The saturation field of a Heisenberg magnet on an infinite decorated chain of four sites per cell

Site i has spin sᵢ and spin vector Sᵢ (ħ = 1). H is the sum of h over all shifts of the site numbers by multiples of 4. When −BΣᵢ Sᵢᶻ is added, the fully polarized state is a ground state exactly when B ≥ B*. Enclose B* for
  (a) h = 2S₁·S₂ + S₁·S₃ + S₁·S₄ + 2S₃·S₅ + 2S₃·S₇ + 2S₄·S₈, with spin 1/2 on sites 1 and 4; 5/2 on sites 2 and 3
  (b) h = S₁·S₂ + S₁·S₃ + S₁·S₄ + S₃·S₅ + S₃·S₇ + S₄·S₈, with spin 2 on site 1; 1 on site 2; 3/2 on sites 3 and 4
  (c) h = S₁·S₂ + S₁·S₃ + 2S₁·S₄ + 2S₃·S₅ + S₃·S₇ + 2S₄·S₈, with spin 3/2 on sites 1 and 3; 1/2 on sites 2 and 4
  (d) h = 2S₁·S₂ + 3S₁·S₃ + S₁·S₄ + 3S₃·S₅ + 2S₃·S₇ + 3S₄·S₈, with all spins 1/2

Bounds are rounded outwards (lower ones down, upper ones up). Percentages come from the rounded numbers as printed.

(a) Put nᵢ = sᵢ − Sᵢᶻ ≥ 0 and let J be the couplings. Counted from the polarized state, the energy is Σ Jnᵢnⱼ + Σ (B − Σⱼ Jsⱼ)nᵢ plus the transverse exchange. With |A|² = A†A, that exchange is the cross part of W/2, where
  W = 2|S₁⁺ + S₂⁺|² + |S₁⁺ + S₄⁺|² + (1/4)|S₃⁺ + 4S₅⁺|² + |S₃⁺ + S₇⁺|² + 2|S₄⁺ + S₈⁺|² + |S₃⁺ + S₅⁺ + S₇⁺|² + translates.
The rest of W is Σ κᵢSᵢ⁻Sᵢ⁺, and Sᵢ⁻Sᵢ⁺ = nᵢ(2sᵢ + 1 − nᵢ) ≤ 2sᵢnᵢ. Both W and Σ Jnᵢnⱼ are nonnegative and can be dropped. So no number of flips lowers the energy once B ≥ Σⱼ Jsⱼ + κᵢsᵢ at every site:
site | Σⱼ Jsⱼ | κᵢ | field
1 | 13 | 2 + 1 + 4 + 1 = 8 | 17
2 | 1 | 2 | 6
3 | 23/2 | 1/4 + 1 + 1 + 1 + 1 = 17/4 | 177/8
4 | 5/2 | 1 + 2 + 2 = 5 | 5
So B* ≤ 177/8.

One magnon, made by Σ uᵢSᵢ⁻, lowers the energy if B < Σ Jsᵢsⱼ(uᵢ − uⱼ)²/Σ sᵢuᵢ². With u = (1, 0, 3, 0), changing sign from cell to cell,
  B* ≥ [(11/4)·1² + (5/4)·2² + (5/2)·4² + (25/2)·6²]/[(1/2)·1² + (5/2)·3²] = 1991/92 ≥ 21.6413.

Hence 21.6413 ≤ B* ≤ 22.125, a gap of 2.2% of the lower bound.

(b) Now
  W = (5/12)|S₁⁺ + 2S₂⁺|² + (1/18)|S₁⁺ + 3S₂⁺|² + (1/3)|S₁⁺ + S₄⁺|² + (1/9)|2S₁⁺ + 3S₄⁺|² + |S₄⁺ + S₈⁺|² + |S₃⁺ + S₅⁺ + S₇⁺|² + translates.
It is enough that B reach these fields:
site | Σⱼ Jsⱼ | κᵢ | field
1 | 11/2 | 5/12 + 1/18 + 1/3 + 4/9 + 1 = 9/4 | 10
2 | 2 | 5/3 + 1/2 = 13/6 | 25/6
3 | 7 | 1 + 1 = 2 | 10
4 | 5 | 1/3 + 1 + 1 + 1 = 10/3 | 10
So B* ≤ 10.

With u = (0, 0, 1, 0), changing sign from cell to cell,
  B* ≥ [6·1² + (9/4)·2²]/[(3/2)·1²] = 10. The bounds meet, so B* = 10.

(c) Now
  W = (1/4)|S₁⁺ + 4S₂⁺|² + (1/2)|S₁⁺ + 4S₄⁺|² + (5/28)|S₃⁺ + 2S₅⁺|² + (1/21)|S₃⁺ + 3S₅⁺|² + 2|S₄⁺ + S₈⁺|² + (1/6)|3S₃⁺ + 3S₅⁺ + 2S₇⁺|² + translates.
It is enough that B reach these fields:
site | Σⱼ Jsⱼ | κᵢ | field
1 | 6 | 1/4 + 1/2 + 5/7 + 3/7 + 3/2 = 95/28 | 621/56
2 | 3/2 | 4 | 7/2
3 | 15/2 | 5/28 + 1/21 + 3/2 + 2/3 = 67/28 | 621/56
4 | 5 | 8 + 2 + 2 = 12 | 11
So B* ≤ 621/56.

With u = (1, 0, 3, −1), changing sign from cell to cell,
  B* ≥ [(3/4)·1² + (17/4)·2² + (9/2)·4² + (9/4)·6²]/[2·1² + (3/2)·3²] = 683/62 ≥ 11.0161.

Hence 11.0161 ≤ B* ≤ 11.0893, a gap of 0.66% of the lower bound.

(d) Now
  W = (1/2)|S₁⁺ + 4S₂⁺|² + (1/8)|2S₁⁺ + 3S₄⁺|² + (1/48)|3S₁⁺ + 4S₄⁺|² + 3|S₄⁺ + S₈⁺|² + (11/48)|S₃⁺ + 2S₅⁺ + 2S₇⁺|² + (11/48)|2S₃⁺ + 2S₅⁺ + S₇⁺|² + (13/48)|2S₃⁺ + 3S₅⁺ + 2S₇⁺|² + translates.
It is enough that B reach these fields:
site | Σⱼ Jsⱼ | κᵢ | field
1 | 9/2 | 1/2 + 1/2 + 3/16 + 11/12 + 11/12 + 39/16 = 131/24 | 347/48
2 | 1 | 8 | 5
3 | 5 | 11/48 + 11/12 + 11/12 + 11/48 + 13/12 + 13/12 = 107/24 | 347/48
4 | 7/2 | 9/8 + 1/3 + 3 + 3 = 179/24 | 347/48
So B* ≤ 347/48.

With u = (0, 0, 1, 0), changing sign from cell to cell,
  B* ≥ [(3/2)·1² + (1/2)·2²]/[(1/2)·1²] = 7.

Hence 7 ≤ B* ≤ 7.2292, a gap of 3.3% of the lower bound.